Glauber dynamics of the Blume–Capel model on the anisotropic honeycomb lattice

Every site of the anisotropic honeycomb lattice (each site has 2 zigzag bonds and 1 vertical bond) has a spin +, 0 or −. A configuration's weight has a factor 2/3 per zigzag bond that is ++ or −− (its inverse if +−) and 5/6 per vertical bond that is ++ or −− (its inverse if +−). At rate 1 each site is redrawn given the rest. Bound the generator's least nonzero decay rate Δ, for all large periodic systems whose sides are multiples of 6 cells.

All bounds and ranges are rounded outwards (lower limits down, upper ones up). The percentage width comes from the printed bounds.

Dobrushin's bound. A one-site difference between two coupled copies heals at rate 1. It spreads to a neighbour no faster than its influence, the total variation by which it changes that neighbour's law. So Δ ≥ 1 − Σ influence. Throughout, outside neighbours are treated as independent, even if shared or adjacent, which only adds cases. A site's law, as one neighbour (the partner) changes, with one row for each value of its odds, up to symmetry:
other neighbours | odds +:0:− without the partner | odds if the partner is +, 0, − | influence (decimals rounded up)
zigzag bond:
zigzag 0, vertical 0 | 1:1:1 | 4:6:9, 1:1:1, 9:6:4 | 5/19
zigzag 0, vertical + | 25:30:36 | 25:45:81, 25:30:36, 25:20:16 | 2525/9211
zigzag +, vertical − | 16:20:25 | 64:120:225, 16:20:25, 36:30:25 | 0.2754
zigzag +, vertical 0 | 4:6:9 | 16:36:81, 4:6:9, 1:1:1 | 110/399
zigzag +, vertical + | 25:45:81 | 100:270:729, 25:45:81, 25:30:36 | 0.2678
vertical bond:
zigzag +− | 1:1:1 | 25:30:36, 1:1:1, 36:30:25 | 11/91
zigzag +0 | 4:6:9 | 25:45:81, 4:6:9, 16:20:25 | 1166/9211
zigzag ++ | 16:36:81 | 100:270:729, 16:36:81, 64:120:225 | 0.1133
With the largest influences rounded up, 1 − (2·110/399 + 1·0.1266) gives Δ ≥ 0.322.

Pairs. Minus the generator is a sum H of projectors hₓ = 1 − (conditional average over site x), which commute unless adjacent, so H² ≥ H + Σ{h,h′} over bonds. Also {h,h′} ≥ −c(h + h′), with c the two sites' maximal correlation given the rest. The largest distinct values:
bond | their odds without each other | joint weights | c²
zigzag | 16:20:25, 1:1:1 | [[64,96,144], [120,120,120], [225,150,100]] | 0.0677
zigzag | 25:30:36, 25:30:36 | [[625,1125,2025], [1125,1350,1620], [2025,1620,1296]] | 0.0674
zigzag | 25:30:36, 1:1:1 | [[100,150,225], [180,180,180], [324,216,144]] | 0.0682
zigzag | 1:1:1, 1:1:1 | [[4,6,9], [6,6,6], [9,6,4]] | 25/361
vertical | 4:6:9, 4:6:9 | [[400,720,1296], [720,1080,1620], [1296,1620,2025]] | 0.0126
vertical | 4:6:9, 1:1:1 | [[100,120,144], [180,180,180], [324,270,225]] | 0.0135
vertical | 4:6:9, 9:6:4 | [[25,20,16], [45,30,20], [81,45,25]] | 0.0123
vertical | 1:1:1, 1:1:1 | [[25,30,36], [30,30,30], [36,30,25]] | 121/8281
So c ≤ 5/19 on zigzag bonds and 11/91 on vertical bonds. Then 1 − (2·5/19 + 1·11/91) gives Δ ≥ 0.352.

The coefficient of h may depend on the other sites, which h leaves alone. An exact check shows {h,h′} + ah + a′h′ ≥ 0 with these a, listed by the site's odds without its partner, for partner +, 0, −:
zigzag bond: 25:45:81 → 0.27, 0.23, 0.23; 36:30:25 → 0.27, 0.25, 0.28; 81:45:25 → 0.23, 0.23, 0.27; 4:6:9 → 0.27, 0.24, 0.25; 16:20:25 → 0.27, 0.24, 0.28; 25:30:36 → 0.28, 0.25, 0.27; 25:20:16 → 0.28, 0.24, 0.27; 9:6:4 → 0.25, 0.24, 0.27; 1:1:1 → 0.28, 0.25, 0.28
vertical bond: 16:36:81 → 0.09, 0.09, 0.1; 81:36:16 → 0.1, 0.09, 0.09; 4:6:9 → 0.12, 0.11, 0.12; 9:6:4 → 0.12, 0.11, 0.12; 1:1:1 → 0.13, 0.12, 0.13
Over its bonds, a site's a add up, for example, to 0.24 + 0.28 + 0.11 = 0.63 amid zigzag +0, vertical 0; 0.27 + 0.24 + 0.12 = 0.63 amid zigzag +0, vertical −; 0.23 + 0.28 + 0.13 = 0.64 amid zigzag +−, vertical +; 0.25 + 0.25 + 0.12 = 0.62 amid zigzag +−, vertical 0; 0.23 + 0.28 + 0.13 = 0.64 amid zigzag +−, vertical −; 0.27 + 0.24 + 0.12 = 0.63 amid zigzag 0−, vertical +; 0.24 + 0.28 + 0.11 = 0.63 amid zigzag 0−, vertical 0. The largest possible sum is 0.64, so Δ ≥ 0.36.

Clusters. A semidefinite program shares the products in H² among the bonds and the connected sets of k sites, so that each set's Σb{h,h′} + Σah is ≥ 0 for every boundary. Then Δ ≥ 1 − Σa, summed over the sets that contain a site.
k | shapes | boundary cases | Δ ≥ (each a constant) | Δ ≥ (each a depends on the neighbours) | unknowns in the latter | seconds
2 | 2 | 60 | 0.352 | 0.385 | 42 | 0.06
3 | 2 | 330 | 0.369 | 0.391 | 161 | 4
Without the positive products of non-neighbours, k = 3 gives 0.390.

Upper bound. Δ ≤ ⟨H²⟩/⟨H⟩ for any test function. Take Σεₓuₓ, with u = 1, 0, −1 on +, 0, − and ε alternating in sign. With dₓ = hₓuₓ, the ratio is 1 + 2Σ_bonds Re(ε*ε′)⟨dd′⟩/Σ_sites |ε|²⟨d²⟩. Each average lies between its extremes over all boundary conditions of a surrounding patch:
patch | ⟨d²⟩ | ⟨dd′⟩ zigzag | ⟨dd′⟩ vertical | Δ ≤
6 sites (0.02 s) | 0.574 to 0.6 | 0.139 to 0.15 | 0.0603 to 0.0666 | 0.437
10 sites (0.08 s) | 0.586 to 0.594 | 0.143 to 0.148 | 0.0626 to 0.0651 | 0.414
12 sites (0.4 s) | 0.588 to 0.593 | 0.144 to 0.148 | 0.0633 to 0.0647 | 0.408
Per cell, the last is 1 + (−4·0.144 − 2·0.0633)/(2·0.593). So 0.391 ≤ Δ ≤ 0.408, a width of 4.2% of the upper bound.